Bazley's bounds for two particles on a sphere around a magnetic monopole, with dipolar repulsion

Two charged particles on a sphere that is pierced evenly by five flux quanta have H = ½(π₁² + π₂²) + V, with V = 8/r³ along the chord r, for unit radius. The π are kinetic momenta, every Landau level is kept, and there is no Zeeman term. E is the lowest level with total angular momentum 0, whose states are spatially antisymmetric.

Bounds are rounded outwards (lower ones down, upper ones up). Gaps come from the printed numbers.

Write the state as f(r) times the free state in the lowest Landau level. On f, H = 5/2 + K + V, and means ⟨…⟩ have the weight r¹¹ on [0, 2]. Here Krᵏ = ¼k(k + 12) rᵏ − k(k + 10) rᵏ⁻², so Kr² = −24 + 7r² and Kr⁴ = −56r² + 16r⁴. ⟨Krᵏ⟩ = 0 and ⟨r⟩ = 24/13 give ⟨r⁻³⟩ = 1/6, ⟨r⁻¹⟩ = 6/11, ⟨r²⟩ = 24/7, ⟨r³⟩ = 32/5, ⟨r⁴⟩ = 12, ⟨r⁵⟩ = 384/17, ⟨r⁶⟩ = 128/3, ⟨r⁷⟩ = 1536/19, ⟨r⁸⟩ = 768/5, ⟨r⁹⟩ = 2048/7 and ⟨r¹¹⟩ = 24576/23.

K has eigenfunctions f₀ = 1, f₁ = 1 − (7/24)r² and f₂ = 1 − (2/3)r² + (3/28)r⁴, at 0, 7 and 16, and ⟨f₁²⟩ = ⟨1 − (7/12)r² + (49/576)r⁴⟩ = 1 − 2 + 49/48 = 1/48 and ⟨f₂²⟩ = ⟨1 − (4/3)r² + (83/126)r⁴ − (1/7)r⁶ + (9/784)r⁸⟩ = 1 − 32/7 + 166/21 − 128/21 + 432/245 = 1/735. If P projects on the first n, Schwarz's inequality gives Bazley's V ≥ P(PV⁻¹P)⁻¹P. K plus this smaller operator is an n × n matrix with all other levels untouched, so its levels are lower bounds. V⁻¹ = r³/8 needs
⟨f₀|r³|f₀⟩ = ⟨r³⟩ = 32/5
⟨f₀|r³|f₁⟩ = ⟨r³ − (7/24)r⁵⟩ = 32/5 − 112/17 = −16/85
⟨f₁|r³|f₁⟩ = ⟨r³ − (7/12)r⁵ + (49/576)r⁷⟩ = 32/5 − 224/17 + 392/57 = 488/4845
⟨f₀|r³|f₂⟩ = ⟨r³ − (2/3)r⁵ + (3/28)r⁷⟩ = 32/5 − 256/17 + 1152/133 = 32/11305
⟨f₁|r³|f₂⟩ = ⟨r³ − (23/24)r⁵ + (19/63)r⁷ − (1/32)r⁹⟩ = 32/5 − 368/17 + 512/21 − 64/7 = −16/1785
⟨f₂|r³|f₂⟩ = ⟨r³ − (4/3)r⁵ + (83/126)r⁷ − (1/7)r⁹ + (9/784)r¹¹⟩ = 32/5 − 512/17 + 21248/399 − 2048/49 + 13824/1127 = 31456/5460315.
Normalized, V⁻¹ ≈ [[0.8000, −0.1630, 0.009593], [−0.1630, 0.6043, −0.2105], [0.009593, −0.2105, 0.5293]], which is inverted before rounding.
n = 1 gives the level 8/(32/5) ≈ 1.250 < 7, so E − 5/2 ≥ 1.250.
For n = 2, inverting and adding K gives [[1.323, 0.357], [0.357, 8.751]], with lowest eigenvalue 5.037 − √(3.714² + 0.357²) ≈ 1.306 < 16, so E − 5/2 ≥ 1.305.
For n = 3, inverting and adding K gives [[1.331, 0.407, 0.138], [0.407, 9.045, 0.806], [0.138, 0.806, 18.207]], with lowest eigenvalue 1.309 < 27, so E − 5/2 ≥ 1.309.

From above, ⟨1/r³ − (7/24)/r⟩ = 1/6 − 7/44 = 1/132 and ⟨1/r³ − (7/12)/r + (49/576)r⟩ = 1/6 − 7/22 + 49/312 = 19/3432 give the Ritz matrix [[1.3333, 0.4199], [0.4199, 9.1259]], with lowest eigenvalue 5.2296 − √(3.8963² + 0.4199²) ≈ 1.311. Here are the bounds on E − 5/2, with gaps relative to V's shift of this level, about 1.31.
n | lower | upper | gap
1 | 1.250 | 1.334 | 6.4%
2 | 1.3056 | 1.3108 | 0.40%
4 | 1.309753 | 1.309846 | 0.0071%
8 | 1.30983210 | 1.30983239 | 2.2×10⁻⁵%
16 | 1.30983235327 | 1.30983235330 | 2.3×10⁻⁹%
Altogether 3.80983235327 ≤ E ≤ 3.80983235330.